Two-sided bounds on the three lowest D° levels of charges −1/2, −1, +3 with masses 6, 1, ∞

Particles 1, 2 and 3 have charges −1/2, −1, +3 and masses 6, 1, ∞, and move in continuous space. With ħ = 1,
H = p₁²/12 + p₂²/2 − 1.5/r₁ − 3/r₂ + 0.5/r₁₂,
where r₁ and r₂ are measured from particle 3.
The D° sector has L = 2 and odd parity. It has no s orbitals, so its continuum starts at E∞ = −1.6875, the 2p energy of the pair (1, 3). Enclose its lowest levels E₁ ≤ E₂ ≤ E₃, relative to the binding energies Bₖ = E∞ − Eₖ.

Bounds and the final ranges are rounded outwards (lower ends down, upper ends up). Gaps, shortfalls and percentages in the text come from the printed numbers, unless stated otherwise.

Dropping the repulsion. Removing the positive term 0.5/r₁₂ lowers every level and leaves the hydrogenic energies −6.75/n₁² − 4.5/n₂², of which those with both particles above 2p lie in the continuum. So E₁ ≥ −2.1875 (2p3d), E₂ ≥ −1.9688 (2p4d), E₃ ≥ −1.8750 (3d2p) and E₄ ≥ −1.8675 (2p5d). Particle 1's orbital is named first, and the two are coupled to L = 2. The radial functions begin 2p ∝ r₁ exp(−4.5r₁), 3d ∝ r₁² exp(−3r₁), 3d ∝ r₂² exp(−r₂), 4d ∝ r₂²(1 − 0.25r₂) exp(−0.75r₂), 2p ∝ r₂ exp(−1.5r₂) and 5d ∝ r₂²(1 − 0.4r₂ + 0.0343r₂²) exp(−0.6r₂).

Bazley's projection. Part of the repulsion can be put back: summed over the lowest j of these states, Cauchy–Schwarz gives 1/r₁₂ ≥ Σ |m⟩(D⁻¹)ₘₙ⟨n| with Dₘₙ = ⟨m|r₁₂|n⟩. For 2p3d, 2p4d, 3d2p and 2p5d,
D ≈ [3.55, −1.12, −0.0645, −0.436; −1.12, 7.03, −0.0306, −2.05; −0.0645, −0.0306, 2.06, −0.0193; −0.436, −2.05, −0.0193, 11.5],
0.5D⁻¹ ≈ [0.151, 0.0271, 0.00522, 0.0106; 0.0271, 0.0799, 0.00218, 0.0153; 0.00522, 0.00218, 0.243, 9.94e-4; 0.0106, 0.0153, 9.94e-4, 0.0466],
whose diagonal keeps 92%, 86%, 85% and 78% of their mean repulsions 0.164, 0.0927, 0.286 and 0.0595. Adding such a matrix, unrounded, to the j energies and diagonalizing gives the bounds below, for some of the j tried. States left out keep their energies, and are named in brackets where they set a bound.
j | up to | E₁ ≥ | E₂ ≥ | E₃ ≥ | E₄ ≥
1 | 2p3d | −2.0467 | −1.9688 (2p4d) | −1.8750 (3d2p) | −1.8675 (2p5d)
2 | 2p4d | −2.0430 | −1.8902 | −1.8750 (3d2p) | −1.8675 (2p5d)
3 | 3d2p | −2.0429 | −1.8902 | −1.8675 (2p5d) | −1.8125 (2p6d)
4 | 2p5d | −2.0419 | −1.8883 | −1.8166 | −1.8125 (2p6d)
5 | 2p6d | −2.0414 | −1.8876 | −1.8161 | −1.7794 (2p7d)
6 | 2p7d | −2.0412 | −1.8873 | −1.8157 | −1.7767
14 | 2p15d | −2.0406 | −1.8867 | −1.8151 | −1.7761

Temple and Lehmann. Take the bound on E₄ as ρ = −1.7761. No level lies between E₃ and ρ, so (H − E₃)(H + 1.7761) ≥ 0. Any ψ with ⟨H⟩ < −1.7761 and variance σ² then gives E₃ ≥ ⟨H⟩ − σ²/(−1.7761 − ⟨H⟩). Temple's bound uses the third Rayleigh–Ritz function, and Lehmann's the function that maximizes the right-hand side, among
ψ = [Aw₂P(Ω) + Aw₁P(Ω − 2)] exp(−4.5r₁ − 0.5r₂) + [Aw₂P(Ω − 1) + Aw₁P(Ω − 2)] exp(−5.2r₁ − 5.2r₂),
where wⱼ = xⱼ + iyⱼ, A = w₁z₂ − z₁w₂, and each P(n) is any polynomial of degree n in r₁, r₂, r₁₂ (absent for n < 0). For φ = Aw₂ exp(−4.5r₁ − 0.5r₂), with θᵢ the angle at particle i,
Hφ/φ ≈ −1.8125 − 1.5/r₂ + 0.5/r₁₂,
[H, r₁₂]φ/φ ≈ −10/(3r₁₂) + 0.75 cos θ₁ + 0.5 cos θ₂ + w₁/(w₂r₁₂),
so a factor 1 + (3/14)r₁₂ cancels φ's pole at r₁₂ = 0. The table gives the Ritz upper bound, that function's variance, the two lower bounds, and the gap from Lehmann to Ritz.
Ω | terms | Ritz | σ² | Temple | Lehmann | gap/B₃ | seconds
1 | 5 | −0.78 | 0.277 | – | – | – | 0.02
2 | 16 | −1.81281 | 9.89e-5 | −1.8156 | −1.8147 | 0.015 | 0.05
3 | 38 | −1.81283 | 1.15e-4 | −1.8160 | −1.8140 | 0.0093 | 0.1
4 | 75 | −1.81285 | 1.07e-4 | −1.8158 | −1.81335 | 0.0040 | 0.3
5 | 131 | −1.81286 | 6.41e-5 | −1.8147 | −1.81308 | 0.0018 | 0.8
6 | 210 | −1.812871 | 2.34e-5 | −1.81351 | −1.812951 | 6.4e-4 | 2
Up to Ω = 1 the Ritz value exceeds −1.7761, so no lower bound is given. Interval arithmetic certifies −1.812951 ≤ E₃ ≤ −1.812871, and the upper bound gives the scale B₃ ≈ 0.1254.

A certificate of 10 terms:
ψ = (1 − 0.353r₂ + 0.0218r₁₂ + 0.0283r₂² − 0.00548r₂r₁₂ + 0.000000822r₁r₁₂ − 0.000224r₂³ + 0.000306r₂²r₁₂) Aw₂ exp(−4.5r₁ − 0.5r₂) + (−1.85r₂² + 2.31r₂r₁₂) Aw₂ exp(−5.2r₁ − 5.2r₂)
has ⟨H⟩ ≈ −1.81281 and σ² ≈ 4.60e-5. Subtracting 4.60e-5/0.03671 gives E₃ ≥ −1.8141, which is 0.0098 B₃ short of the upper bound. Refitting without each term in turn, with unrounded coefficients, multiplies the shortfall by 11, 6.7, 1.4, 2.9, 1.4, 1.0, 1.1, 1.3, 1.1, 1.2.

Lehmann's bound on E₃ at Ω = 4, with other proved values of ρ, each rounded down, and its shortfall from the upper bound −1.812871:
level that ρ bounds, and how | ρ | E₃ ≥ | shortfall/B₃
E₄, Bazley, j = 3 | −1.8125 | −1.871 | 0.46
E₄, as above | −1.7761 | −1.81335 | 0.0038
Lehmann's method can also skip a level. Bazley gives E₅ ≥ −1.7526, and if (H − E)(H + 1.7526) is negative on a two-dimensional space, then two levels lie in between, so E₃ > E. At Ω = 4 that gives E₃ ≥ −1.81320, and cuts the shortfall from 0.0038 to 0.0026 B₃.

Level 2. The lower bound on E₃, rounded down, now serves as ρ = −1.813, with
ψ = [Aw₂P(Ω) + Aw₁P(Ω − 2)] exp(−4.5r₁ − 0.81r₂) + [Aw₂P(Ω − 1) + Aw₁P(Ω − 2)] exp(−5.2r₁ − 5.2r₂). Its first term has Hφ/φ ≈ −2.01555 − 0.57/r₂ + 0.5/r₁₂.
Ω | terms | Ritz | σ² | Temple | Lehmann | gap/B₂ | seconds
1 | 5 | −1.8493 | 0.0148 | −2.26 | −2.04 | 0.97 | 0.02
2 | 16 | −1.8801 | 0.00343 | −1.932 | −1.8884 | 0.042 | 0.07
3 | 38 | −1.88325 | 6.01e-4 | −1.8919 | −1.88389 | 0.0033 | 0.1
4 | 75 | −1.883510 | 6.40e-5 | −1.88442 | −1.883596 | 4.4e-4 | 0.4
5 | 131 | −1.8835259 | 6.214e-6 | −1.883615 | −1.883538 | 6.2e-5 | 0.8
6 | 210 | −1.8835267 | 5.16e-7 | −1.8835341 | −1.8835283 | 8.2e-6 | 3
At Ω = 2, by the unrounded values, Lehmann gives up about 0.0016 in ⟨H⟩ to cut σ² from 0.00343 to 6.45e-4. So −1.8835283 ≤ E₂ ≤ −1.8835267, and the upper bound gives the scale B₂ ≈ 0.1960.

A certificate of 9 terms:
ψ = (1 − 0.17r₂ + 0.092r₁₂ + 0.028r₂² − 0.0094r₁r₂ − 0.028r₂r₁₂ + 0.0092r₁r₁₂ − 0.0066r₂³ + 0.00057r₁₂³) Aw₂ exp(−4.5r₁ − 0.81r₂)
has ⟨H⟩ ≈ −1.882719 and σ² ≈ 1.05e-4. Subtracting 1.05e-4/0.069719 gives E₂ ≥ −1.88423, which is 0.0036 B₂ short of the upper bound. Refitted without each term in turn, the shortfall grows by factors of 60, 3.7, 2.5, 1.5, 1.1, 1.8, 1.1, 8.4, 1.3.

Where the slack in E₂ is. By quadrature, each range of the larger distance holds these shares of the Ritz function's probability and variance:
max(r₁, r₂) | probability at Ω = 4 | σ² at Ω = 2 | σ² at Ω = 4
below 0.2 | < 0.1% | 2.2% | 6.6%
0.2 to 1 | 0.1% | 62.0% | 68.4%
1 to 8 | 40.1% | 30.9% | 21.4%
8 to 20 | 59.8% | 4.9% | 3.5%
above 20 | < 0.1% | < 0.1% | 0.1%

Level 1. The lower bound on E₂, rounded down, now serves as ρ = −1.884, with
ψ = [Aw₂P(Ω) + Aw₁P(Ω − 2)] exp(−4.5r₁ − 1.1r₂) + [Aw₂P(Ω − 1) + Aw₁P(Ω − 2)] exp(−5.2r₁ − 5.2r₂). Its first term has Hφ/φ ≈ −2.2925 + 0.3/r₂ + 0.5/r₁₂.
Ω | terms | Ritz | σ² | Temple | Lehmann | gap/B₁ | seconds
0 | 1 | −2.00 | 0.0164 | −2.15 | −2.15 | 0.43 | 0.01
1 | 5 | −2.0335 | 0.00322 | −2.056 | −2.0395 | 0.017 | 0.01
2 | 16 | −2.03619 | 4.83e-4 | −2.0394 | −2.03661 | 0.0012 | 0.05
3 | 38 | −2.036367 | 4.10e-5 | −2.03664 | −2.036412 | 1.3e-4 | 0.1
4 | 75 | −2.0363766 | 2.42e-6 | −2.036393 | −2.0363798 | 9.2e-6 | 0.4
5 | 131 | −2.03637700 | 1.313e-7 | −2.03637787 | −2.03637727 | 7.7e-7 | 0.9
6 | 210 | −2.03637701766 | 1.255e-8 | −2.036377101 | −2.036377053 | 1.0e-7 | 2
At Ω = 2, by the unrounded values, Lehmann gives up about 4.0e-4 in ⟨H⟩ to cut σ² from 4.83e-4 to 1.24e-4. So −2.036377053 ≤ E₁ ≤ −2.03637701766, and the upper bound gives the scale B₁ ≈ 0.3489.

A certificate of 8 terms:
ψ = (1 + 0.17r₂ + 0.1r₁₂ + 0.033r₂² − 0.053r₁r₂ + 0.053r₁r₁₂ − 0.0078r₁₂² + 0.0054r₂³) Aw₂ exp(−4.5r₁ − 1.1r₂)
has ⟨H⟩ ≈ −2.036257 and σ² ≈ 5.01e-5. Subtracting 5.01e-5/0.152257 gives E₁ ≥ −2.03659, which is 6.1e-4 B₁ short of the upper bound. Refitted without each term in turn, the shortfall grows by factors of 59, 3.0, 2.6, 1.5, 1.5, 1.5, 1.5, 1.5.

What mattered for E₁. With the space at Ω = 4 restricted in one way at a time, the unrounded bounds lie this far from the unrounded Ritz value at Ω = 6, in units of B₁:
restriction | terms | Ritz above | Lehmann below
full space | 75 | 9.3e-7 | 8.0e-6
without exp(−5.2r₁ − 5.2r₂) | 45 | 2.2e-6 | 1.9e-5
no r₁₂ in P | 37 | 3.3e-4 | 0.0041
even powers of r₁₂ in P | 49 | 1.5e-5 | 5.7e-4
P linear in r₁₂ | 59 | 1.9e-6 | 4.3e-5
P quadratic in r₁₂ | 70 | 9.4e-7 | 8.5e-6
only the factor Aw₂ | 55 | 1.5e-4 | 4.7e-4
exact cusps for each factor and exponential | 46 | 2.4e-5 | 2.3e-4

Bazley's slack. At j = 14, with an eigenvector of about 0.981 2p3d − 0.18 2p4d − 0.046 2p5d − 0.022 2p6d + …, the bound E₁ ≥ −2.0406 falls short of the best upper bound by 0.012 B₁. By the unrounded bounds, adding the single state 3p3d recovers 0.37% of the shortfall, 3d3p 0.86%, 3p4d 0.018%, 3d4p 0.011%, 3d4f 3.0% and 4p3d 0.038%. These gains needn't add, and these states together recover 4.3%.

What follows. Far out, particle 2 feels −2.5/r, so B = 3.125/ν² defines an effective quantum number ν. The last 3 columns show how far each lower bound falls short of the best upper one, divided by that level's scale.
k | Bₖ | ν | no repulsion | Bazley | Lehmann
1 | 0.34887701766 to 0.34887705300 | 2.9928 to 2.9929 | 0.43 | 0.012 | 1.0e-7
2 | 0.1960267 to 0.1960283 | 3.9926 to 3.9928 | 0.44 | 0.016 | 8.2e-6
3 | 0.125371 to 0.125451 | 4.991 to 4.993 | 0.50 | 0.018 | 6.4e-4